8 to 47 fermions held together by a Yukawa potential in two dimensions

N identical fermions move in the two-dimensional continuum at zero total momentum, with H = Σpᵢ²/2m + Σv(rᵢⱼ) over all pairs and v(r) = −exp(−0.2r)/r. Units are ħ = m = 1. They have four spin states. Bound the bottom E of the spectrum when these hold 3 + 2 + 2 + 1, 4 + 4 + 4 + 2, 10 + 8 + 2 + 2 or 19 + 17 + 10 + 1 particles.

Bounds are rounded outwards (lower ones down, upper ones up), with each boson energy in the summary rounded up. Gaps come from the printed numbers.

Pairs. At zero total momentum H is the sum over pairs of ap² + v with a = 2/N (Hall–Post), so an even pair is above that operator's lowest even level, and an odd pair above its lowest odd one (0 if there is none). Even pairs outnumber odd ones by at most Σ(column − row) over the Young diagram whose columns are the spin populations.
Stars. H is also half the sum, over each choice of a central particle, of the others moving independently around it in ap² + v with a = 1/(N − 1) (Lévy-Leblond). They must fill its levels by Pauli's rule. Let Fₙ be the sum of the lowest n states; labels such as 1p count the levels within a partial wave. A spin state with n particles then contributes [(N − n)Fₙ + nFₙ₋₁]/2.
Upper bounds come from determinants of oscillator orbitals, the lowest being exp(−r²/2s), filled in the order x, y, xx, xy, …. With Q quanta, their internal kinetic energy is (Q + (N − 1))/2s, and their potential energy is a sum of Talmi integrals Iₖ, the means of v in the densities r²ᵏ exp(−r²/2s). As v is concave in r², any tangent α + λr² lies above it, and that solvable problem bounds E from the same side (envelope theory).

N = 3 + 2 + 2 + 1. At a = 1/4 the even and odd levels are at least −3.805 and −0.272. The diagram gives 4, so at least 12 of the 28 pairs are odd, and E ≥ 16 × (−3.805) + 12 × (−0.272) ≥ −64.2. At a = 1/7 the lowest states are at or above −6.803 (1s), −0.597 (2s) and −0.594 (1p ×2), so E ≥ 2.5 F₃ + 7.5 F₂ + 5.5 F₁ = 2.5 × (−7.994) + 7.5 × (−7.400) + 5.5 × (−6.803) ≥ −113.0. The determinant has Q = 4 and ⟨H⟩ = 5.5/s + (59/4)I₀ + (21/2)I₁ + (11/4)I₂. At s = 0.176, I₀, I₁, … ≈ −2.798, −1.309, −0.9387, so ⟨H⟩ ≈ 31.3 − 57.6 and E ≤ −26.3. The tangent at r = 1.27 has α ≈ −0.9937 and λ ≈ 0.2374, so E ≤ 28α + 11√(16λ) ≤ −6.3.

N = 4 + 4 + 4 + 2. At a = 1/7 the even and odd levels are at least −6.803 and −0.594. The diagram gives −1, so at least 46 of the 91 pairs are odd, and E ≥ 45 × (−6.803) + 46 × (−0.594) ≥ −333.5. At a = 1/13 the lowest states are at or above −12.802 (1s), −1.255 (2s) and −1.254 (1p ×2), so E ≥ 15 F₄ + 6 F₃ + 6 F₂ + F₁ = 15 × (−16.565) + 6 × (−15.311) + 6 × (−14.057) + 1 × (−12.802) ≥ −437.5. The determinant has Q = 13 and ⟨H⟩ = 13/s + (2295/64)I₀ + 37I₁ + (171/32)I₂ + (63/8)I₃ + (315/64)I₄. At s = 0.12, I₀, I₁, … ≈ −3.42638, −1.62141, −1.17212, −0.948407, −0.809157, so ⟨H⟩ ≈ 108.33 − 200.57 and E ≤ −92.2. The tangent at r = 1.17 has α ≈ −1.094 and λ ≈ 0.3049, so E ≤ 91α + 26√(28λ) ≤ −23.5.

N = 10 + 8 + 2 + 2. At a = 1/11 the even and odd levels are at least −10.81 and −1.04. The diagram gives −57, so at least 144 of the 231 pairs are odd, and E ≥ 87 × (−10.81) + 144 × (−1.04) ≥ −1091. At a = 1/21 the lowest states are at or above −20.81 (1s), −2.14 (2s, 1p ×2), −0.66 (3s, 2p ×2, 1d ×2) and −0.26 (4s), so E ≥ 6 F₁₀ + 5 F₉ + 7 F₈ + 4 F₇ + 20 F₂ + 2 F₁ = 6 × (−30.79) + 5 × (−30.53) + 7 × (−29.87) + 4 × (−29.21) + 20 × (−22.95) + 2 × (−20.81) ≥ −1164. The determinant has Q = 36 and ⟨H⟩ = 28.5/s + ⟨V⟩. At s = 0.129, ⟨H⟩ ≈ 220.9 − 401.8 and E ≤ −180. The tangent at r = 1.38 has α ≈ −0.9007 and λ ≈ 0.1842, so E ≤ 231α + 57√(44λ) ≤ −45.

N = 19 + 17 + 10 + 1. At a = 2/47 the even and odd levels are at least −23.31 and −2.42. The diagram gives −312, so on average at least 696.5 of the 1081 pairs are odd, and E ≥ 384.5 × (−23.31) + 696.5 × (−2.42) ≥ −10649. At a = 1/46 the lowest states are at or above −45.81 (1s), −4.92 (2s, 1p ×2), −1.65 (3s, 2p ×2, 1d ×2), −0.76 (4s, 3p ×2, 2d ×2, 1f ×2) and −0.40 (5s, 4p ×2), so E ≥ 14 F₁₉ + 9.5 F₁₈ + 15 F₁₇ + 8.5 F₁₆ + 18.5 F₁₀ + 5 F₉ + 23 F₁ = 14 × (−75.34) + 9.5 × (−74.94) + 15 × (−74.54) + 8.5 × (−74.14) + 18.5 × (−69.58) + 5 × (−68.82) + 23 × (−45.81) ≥ −6200. The determinant has Q = 130 and ⟨H⟩ = 88/s + ⟨V⟩. At s = 0.0787, ⟨H⟩ ≈ 1118.17 − 2048.15 and E ≤ −929. The tangent at r = 1.28 has α ≈ −0.9846 and λ ≈ 0.2318, so E ≤ 1081α + 176√(94λ) ≤ −242.

Summary. The first bound puts every pair in the even level. The gap is between the best lower bound and the upper one, relative to the size of the lower bound.
N | no Pauli rule | parity | stars | upper bound | gap
3 + 2 + 2 + 1 | −106.6 | −64.2 | −113.0 | −26.3 | 59% (parity)
4 + 4 + 4 + 2 | −619.1 | −333.5 | −437.5 | −92.2 | 72% (parity)
10 + 8 + 2 + 2 | −2498 | −1091 | −1164 | −180 | 84% (parity)
19 + 17 + 10 + 1 | −25199 | −10649 | −6200 | −929 | 85% (stars)
Subtracting the energy of a Gaussian state of as many bosons proves that antisymmetry costs at least −64.2 + 82.5 = 18.3 for N = 8, −333.5 + 482.3 = 148.8 for N = 14, −1091 + 1949 = 858 for N = 22 and −6200 + 19736 = 13536 for N = 47.